Two-dimensional Be³⁺ in a harmonic wire: a lower bound from the local energy, built term by term

An electron moves in the xz plane at distance r from a charge 4 fixed at the origin, and at distance ρ from the z axis. A harmonic trap centred on the origin has frequency 0 along z and 250 across. E is the ground-state energy. In atomic units
  H = −∇²/2 + V, with V = 31250ρ² − 4/r.
A large variational calculation gives E ≈ 53.375 (computed), and the continuum starts at 125. The task is to prove a lower bound without a basis set.

The configurations are 0 ≤ ρ ≤ r. The lowest state is unique and has no nodes, so it is a function of r and ρ². With Δ = ∇², off the axis,
  |∇r|² = 1, |∇ρ|² = 1, ∇r·∇ρ = ρ/r, Δr = 1/r, Δρ = 0.

The local energy of φ = exp(−S) is
  W = Hφ/φ = V + ΔS/2 − |∇S|²/2.
For any state ψ of this form, integration by parts gives ⟨ψ|H − W|ψ⟩ = ∫|∇ψ − ψ∇φ/φ|²/2 ≥ 0, so E ≥ inf W (Barta's inequality). Here S must be finite inside the region. It may have cusps, but no kink across a line, which would add a delta function to W. W is concave in the coefficients of S, so optimizing them is a convex problem with one constraint for each configuration, and only a few constraints are active. Adding a multiple of f to S changes W at the rate Δf/2 − ∇S·∇f. It can raise the best bound by at most its coefficient times the sum of these rates, weighted by the active constraints' Lagrange multipliers. Limits are for ε → 0⁺. Where W diverges, the constraint is that its leading coefficient is not negative, and the rates are those of that coefficient. The rates use the printed coefficients. Multipliers and optimized values are only computed. The multipliers add up to 1, apart from those where W diverges, and negligible ones are left out. “Proved” means that W ≥ the bound, with its denominators cleared, was verified rigorously for all configurations by Bernstein subdivision. Proved bounds are rounded down, and the gaps and their percentages come from the bounds and E as printed.

Start with S = αr, for which
  W = (α − 8)/(2r) − α²/2 + 31250ρ².
With α = 8, E ≥ −32 is proved, which leaves a gap of 85 to the computed E.
At the optimum, the active constraints are:
  (1) r = 0.1, ρ = 0 (along the axis): W = −α²/2 + 5α − 40, multiplier 1
  (2) r = ε, ρ = 0 (at the origin, along the axis): εW → α/2 − 4, multiplier 6
Constraint (1) lies on ρ = 0, where
  W = (α − 8)/(2r) − α²/2.

Each new term comes from a scan of simple ones, with constants sized from the variational wave function. Every candidate in turn is added, with all the coefficients roughly optimized, and one is picked by how much of the gap it closes, with a penalty for a long Δf. The other candidates shown are sampled afterwards, favouring those that gain, but leaving out any that beat it or nearly tie. Pairs of the candidates shown are tried too, though some may be skipped. A pair is kept only if it looks clearly better than those tried that include the term picked and have no tiny coefficient. The search also tries dropping a term that it added earlier, or changing any constant in it. These tries are reported only when they are adopted.

Round 1. About 55 candidates are tried for a term βf, including these:
  f = ρ⁴/(0.1 + r)², Δf = 12ρ²/(0.1 + r)² − 18ρ⁴/(r(0.1 + r)³) + 6ρ⁴/(0.1 + r)⁴.
  f = rρ²/(0.02 + r), Δf = 2r/(0.02 + r) + 5ρ²/(r(0.02 + r)) − 7ρ²/(0.02 + r)² + 2rρ²/(0.02 + r)³.
  f = ρ⁴/(0.2 + r)², Δf = 12ρ²/(0.2 + r)² − 18ρ⁴/(r(0.2 + r)³) + 6ρ⁴/(0.2 + r)⁴.
  f = ln(1/200 + ρ²), Δf = 2/(1/200 + ρ²) − 4ρ²/(1/200 + ρ²)².
  f = ρ², Δf = 2.
With all the coefficients optimized again:
  f | rates at (1), (2) | weighted sum | best β | bound
  ρ⁴/(0.1 + r)² | 0, 0 | 0 | no gain (meaning under about 1% of what is left to gain)
  rρ²/(0.02 + r) | 0.83, 0 | 0.83 | 99 | 39
  ρ⁴/(0.2 + r)² | 0, 0 | 0 | no gain
  ln(1/200 + ρ²) | 200, 0 | 200 | 0.26 | 8
  ρ² | 1, 0 | 1 | 82 | 26
Keep rρ²/(0.02 + r), so that S = αr + βrρ²/(0.02 + r).
With β = 100 and α = 9.4, E ≥ 39.1 is proved, which leaves a gap of 14.
At the optimum, the active constraints are:
  (1) r = 0.033, ρ = 0 (along the axis): W = −α²/2 + 500α/33 + 33β/53 − 4000/33, multiplier 0.71
  (2) r = 0.07, ρ = 0.07 (perpendicular to the axis): multiplier 0.29
Constraint (2) lies on r = ρ, where
  W = (α − 8)/(2ρ) + 31250ρ² + 7βρ/(2(0.02 + ρ)) − 7βρ²/(2(0.02 + ρ)²) + βρ³/(0.02 + ρ)³ − (α + 3βρ²/(0.02 + ρ) − βρ³/(0.02 + ρ)²)²/2.

Round 2. About 55 candidates are tried for a term γf, including these:
  f = r²/(0.1 + r), Δf = 4/(0.1 + r) − 5r/(0.1 + r)² + 2r²/(0.1 + r)³.
  f = ρ⁴/r², Δf = 12ρ²/r² − 12ρ⁴/r⁴.
  f = ρ².
  f = rρ²/(0.1 + r), Δf = 2r/(0.1 + r) + 5ρ²/(r(0.1 + r)) − 7ρ²/(0.1 + r)² + 2rρ²/(0.1 + r)³.
With all the coefficients optimized again:
  f | rates at (1), (2) | weighted sum | best γ | bound
  r²/(0.1 + r) | 6.8, −7.4 | 2.7 | 1.7 | 43.7
  ρ⁴/r² | 0, −3.0 | −0.87 | −3.5 | 41.7
  ρ² | 1, −2.0 | 0.13 | 24 | 41.3
  rρ²/(0.1 + r) | 0.25, −0.69 | −0.023 | −11 | 39.5
Keep r²/(0.1 + r), so that S = αr + βrρ²/(0.02 + r) + γr²/(0.1 + r).
With γ = 1.7, β = 97 and α = 8.52, E ≥ 43.4 is proved, which leaves a gap of 10.
At the optimum, the active constraints are:
  (1) r = 0.02, ρ = 0 (along the axis): multiplier 0.43
  (2) r = 0.26, ρ = 0 (along the axis): multiplier 0.3
  (3) r = 0.074, ρ = 0.074 (perpendicular to the axis): multiplier 0.27

Round 3. About 55 candidates are tried for a term δf, including these:
  f = ρ²/(0.02 + r), Δf = 2/(0.02 + r) − 5ρ²/(r(0.02 + r)²) + 2ρ²/(0.02 + r)³.
  f = ρ⁴/r³, Δf = 12ρ²/r³ − 15ρ⁴/r⁵.
  f = rρ²/(0.2 + r), Δf = 2r/(0.2 + r) + 5ρ²/(r(0.2 + r)) − 7ρ²/(0.2 + r)² + 2rρ²/(0.2 + r)³.
  f = ρ²/(0.02 + r)², Δf = 2/(0.02 + r)² − 10ρ²/(r(0.02 + r)³) + 6ρ²/(0.02 + r)⁴.
  f = ln(1/500 + r² − ρ²), Δf = 2/(1/500 + r² − ρ²) − 4r²/(1/500 + r² − ρ²)² + 4ρ²/(1/500 + r² − ρ²)².
  f = ρ²/(0.2 + r)², Δf = 2/(0.2 + r)² − 10ρ²/(r(0.2 + r)³) + 6ρ²/(0.2 + r)⁴.
  f = ρ².
With all the coefficients optimized again:
  f | rates at (1), (2), (3) | weighted sum | best δ | bound
  ρ²/(0.02 + r) | 25, 3.6, −25 | 5.1 | 0.41 | 44.8
  ρ⁴/r³ | 0, 0, −42 | −11 | −0.14 | 45.2
  rρ²/(0.2 + r) | 0.091, 0.57, −0.50 | 0.075 | 17 | 44.2
  ρ²/(0.02 + r)² | 630, 13, −200 | 220 | 0.022 | 47.4
  ln(1/500 + r² − ρ²) | 130, −89, 500 | 160 | 0.0069 | 44.5
  ρ²/(0.2 + r)² | 21, 4.7, −34 | 1.3 | no gain
  ρ² | 1, 1, −2.3 | 0.11 | 21 | 44.8
Some of their pairs, including the one that looked best, as δf + ηg:
  f | g | best δ, η | bound
  ρ⁴/r³ | ln(1/500 + r² − ρ²) | −0.12, 0.0024 | 45.3
  ρ²/(0.02 + r) | ρ²/(0.2 + r)² | 2.6, −2.5 | 49.7
  rρ²/(0.2 + r) | ρ²/(0.02 + r)² | 32, 0.032 | 48.9
  ρ⁴/r³ | ρ² | −0.084, 19 | 46.2
Keep ρ²/(0.02 + r) and ρ²/(0.2 + r)², so that S = αr + βrρ²/(0.02 + r) + γr²/(0.1 + r) + δρ²/(0.02 + r) + ηρ²/(0.2 + r)².
With η = −2.6, δ = 2.7, γ = 1.7, β = 109.8 and α = 8, E ≥ 49.5 is proved, which leaves a gap of 3.9.
At the optimum, the active constraints are:
  (1) r = 0.057, ρ = 0 (along the axis): multiplier 0.62
  (2) r = 0.078, ρ = 0.078 (perpendicular to the axis): multiplier 0.26
  (3) r = 0.0264, ρ = 0.0264 (perpendicular to the axis): multiplier 0.12
  (4) r = ε, ρ = 0 (at the origin, along the axis): εW → α/2 − 4, multiplier 7.1

Round 4. About 40 candidates are tried for a term ζf, including these:
  f = ρ⁴/r².
  f = ρ⁶/r⁵, Δf = 30ρ⁴/r⁵ − 35ρ⁶/r⁷.
  f = ρ⁴/r³.
  f = ln(0.02 + r² − ρ²), Δf = 2/(0.02 + r² − ρ²) − 4r²/(0.02 + r² − ρ²)² + 4ρ²/(0.02 + r² − ρ²)².
With all the coefficients optimized again:
  f | rates at (1), (2), (3), (4) | weighted sum | best ζ | bound
  ρ⁴/r² | 0, −3.6, −0.66, 0 | −1.0 | −0.97 | 50.4
  ρ⁶/r⁵ | 0, −55, −110, 0 | −28 | −0.0087 | 49.8
  ρ⁴/r³ | 0, −42, −69, 0 | −19 | −0.020 | 49.8
  ln(0.02 + r² − ρ²) | −13, 50, 50, 0 | 11 | 0.32 | 51.5
Keep ln(0.02 + r² − ρ²), so that S = αr + βrρ²/(0.02 + r) + γr²/(0.1 + r) + δρ²/(0.02 + r) + ηρ²/(0.2 + r)² + ζ ln(0.02 + r² − ρ²).
With ζ = 0.32, η = −1.45, δ = 2.23, γ = −1.2, β = 114.2 and α = 8.24, E ≥ 51.51 is proved, which leaves a gap of 1.9.

In all, S = 8.24r + 114.2rρ²/(0.02 + r) − 1.2r²/(0.1 + r) + 2.23ρ²/(0.02 + r) − 1.45ρ²/(0.2 + r)² + 0.32 ln(0.02 + r² − ρ²)
gives E ≥ 51.51. The gap is 2.2% of the first one, and 2.6% of the binding energy. Optimized, all the terms give 51.55, and leaving out one that was added earlier would give:
  without rρ²/(0.02 + r): −3
  without r²/(0.1 + r): 51.4
  without ρ²/(0.02 + r): 44.9
  without ρ²/(0.2 + r)²: 49.5